Certifying the spin gap of a C₁₂H₁₂ non-Kekulé diradical with one hexagon in the Pariser–Parr–Pople model

The molecule is C₁₂H₁₂, with the SMILES [CH2]C(=C)c1cccc(C=C)c1[CH2]. Its 12 carbons, numbered in that order, have one π orbital each, and the 12 bonds are 1–2–3, 4–5–…–10, 11–12, 2–4, 4–11 and 8–11. The Hamiltonian is H = −t Σ hᵢⱼ + U Σ nᵢ↑nᵢ↓ + Σ Vᵢⱼ(nᵢ − 1)(nⱼ − 1), where hᵢⱼ = Σσ (c†ᵢσ cⱼσ + h.c.) hops along a bond. Here t = 2.4 eV and U = 8 eV. The geometry is idealized as flat, with bonds of 1.4 Å, regular rings, radial bonds from the rings and 120° angles in the chains; 1–2–4–5 and 11–8–9–10 are trans. The last sum has each pair of atoms once. At r Å apart, Vᵢⱼ is the screened form U/(2√(1 + 0.6117r²)) rounded to 0.01 eV, which at the shortest distances gives 2.70 eV at 1.40 Å, 1.87 eV at 2.42 Å and 1.66 eV at 2.80 Å.

For 12 π electrons in this finite lattice model, E(S) is the lowest energy with total spin S. Which spin lies lowest, and by how much?

Bounds are rounded outwards (lower ones down, upper ones up). Gaps and ratios come from the rounded numbers.

The Hückel levels are ±5.5998, ±4.2084, ±3.1866, ±2.6957, ±1.6218 and 0 (twice) eV, so 12 free electrons leave an open shell, with two in the two orbitals at 0 eV. That level is spanned by |1⟩ − |3⟩ and |1⟩ − |4⟩ + |6⟩ − |8⟩ + |10⟩ + 2|12⟩. Atoms 1, 3, 4, 6, 8, 10 and 12 form one sublattice, against five in the other, so Ovchinnikov's rule suggests S = 1. The table has the first four of the seven possible spins.

S | multiplets | free electrons | E(S) ≤ (Lanczos vector)
0 | 226,512 | −34.62 | −21.958
1 | 382,239 | −34.62 | −22.115
2 | 196,625 | −31.38 | −19.907
3 | 44,044 | −25.99 | −16.492

The trial states suggest Δ = E(0) − E(1) ≈ 0.157 eV, but a positive lower bound on Δ needs a lower bound on E(0) above −22.115 eV. We minimize ⟨H⟩ over moments for which ⟨A†B⟩ is a positive semidefinite matrix, and verify the dual solution in interval arithmetic. The sector enters as ⟨A†Z⟩ = 0 for Z = Σnᵢ − 12 and the total Sᶻ − S and S⁺, which annihilate a multiplet's top state. Moments are averaged over particle–hole conjugation. Rung 0 draws A and B from 1, cᵢσ, nᵢ, nᵢ↑nᵢ↓, cᵢ↑cᵢ↓ and the spins Sᵢ, and each later rung adds a family, all together with adjoints, spin-rotated images and i ↔ j.

rung | added | moments | seconds | E(0) ≥ | E(1) ≥ | Δ ≥ | Δ ≤
0 | – | 311 and 552 | 0.4 | −34.625 | −34.625 | −12.510 | 12.667
1 | nᵢ↓cᵢ↑ on the 12 atoms | 408 and 750 | 0.8 | −25.058 | −24.471 | −2.943 | 2.513
2 | c†ᵢσ cⱼσ′ and cᵢσ cⱼσ′ on the 12 bonds | 876 and 1864 | 8.9 | −23.873 | −23.379 | −1.758 | 1.421
3 | Sᶻᵢcⱼ↑ + S⁻ᵢcⱼ↓ on the 12 bonds | 1216 and 2544 | 14 | −22.923 | −22.764 | −0.808 | 0.806
4 | nᵢcⱼ↑ on the 12 bonds | 1756 and 3640 | 40 | −22.812 | −22.642 | −0.697 | 0.684

No rung proves Δ > 0: the last leaves 0.854 eV between the bounds on E(0), which is 5.4 times the expected gap. The differences of each rung's two lower bounds, −0.587, −0.494, −0.159 and −0.170 eV from rung 1 on, are only estimates, and rungs 1, 2, 3 and 4 have the sign opposite to the trial states'.

Fixing Sᶻ = 0 alone could never prove this order, since the triplet has such a component too. At rung 2 the bound with no condition on the spin is −23.933 eV, against −23.873 eV for S = 0.

Some uncertified moments at rung 4, beside the trial states', are:

moment | S = 0, optimum | S = 0, trial | S = 1, optimum | S = 1, trial
⟨Sᶻ₁⟩ | 0.000 | 0.000 | 0.304 | 0.315
⟨Sᶻ₂⟩ | 0.000 | 0.000 | −0.076 | −0.092
⟨Sᶻ₃⟩ | 0.000 | 0.000 | 0.305 | 0.315
⟨Sᶻ₄⟩ | 0.000 | 0.000 | 0.085 | 0.107
⟨Sᶻ₅⟩ | 0.000 | 0.000 | −0.020 | −0.061
⟨Sᶻ₆⟩ | 0.000 | 0.000 | 0.061 | 0.089
⟨Sᶻ₇⟩ | 0.000 | 0.000 | −0.015 | −0.055
⟨Sᶻ₈⟩ | 0.000 | 0.000 | 0.071 | 0.092
⟨h₁₂⟩ | 1.148 | 1.212 | 1.157 | 1.176
⟨h₂₃⟩ | 1.147 | 1.210 | 1.154 | 1.175
⟨h₂₄⟩ | 0.795 | 0.583 | 0.771 | 0.710
⟨h₄₅⟩ | 1.193 | 1.278 | 1.164 | 1.189
⟨h₄,₁₁⟩ | 0.938 | 0.990 | 0.958 | 0.961
⟨h₅₆⟩ | 1.188 | 1.136 | 1.202 | 1.211
⟨h₆₇⟩ | 1.225 | 1.276 | 1.209 | 1.203
⟨h₇₈⟩ | 1.148 | 1.124 | 1.150 | 1.187
electrons per orbital at −2.6957 | 1.886 | 1.864 | 1.879 | 1.878
electrons per orbital at −1.6218 | 1.814 | 1.856 | 1.798 | 1.840
electrons per orbital at 0.0000 | 1.000 | 1.000 | 1.000 | 1.000
electrons per orbital at 1.6218 | 0.186 | 0.144 | 0.202 | 0.160

For the plain Hubbard model on the same graph, in units of t, the first rungs give these lower bounds on Δ.

model | E(1) ≤ | E(0) ≤ | difference | rung 1 | rung 2 | rung 3
Hubbard, U = 1t | −11.858 | −11.818 | 0.040 | −0.323 | −0.296 | −0.108
Hubbard, U = 2t | −9.729 | −9.670 | 0.059 | −0.668 | −0.607 | −0.232
Hubbard, U = 4t | −6.694 | −6.619 | 0.075 | −1.167 | −1.047 | −0.408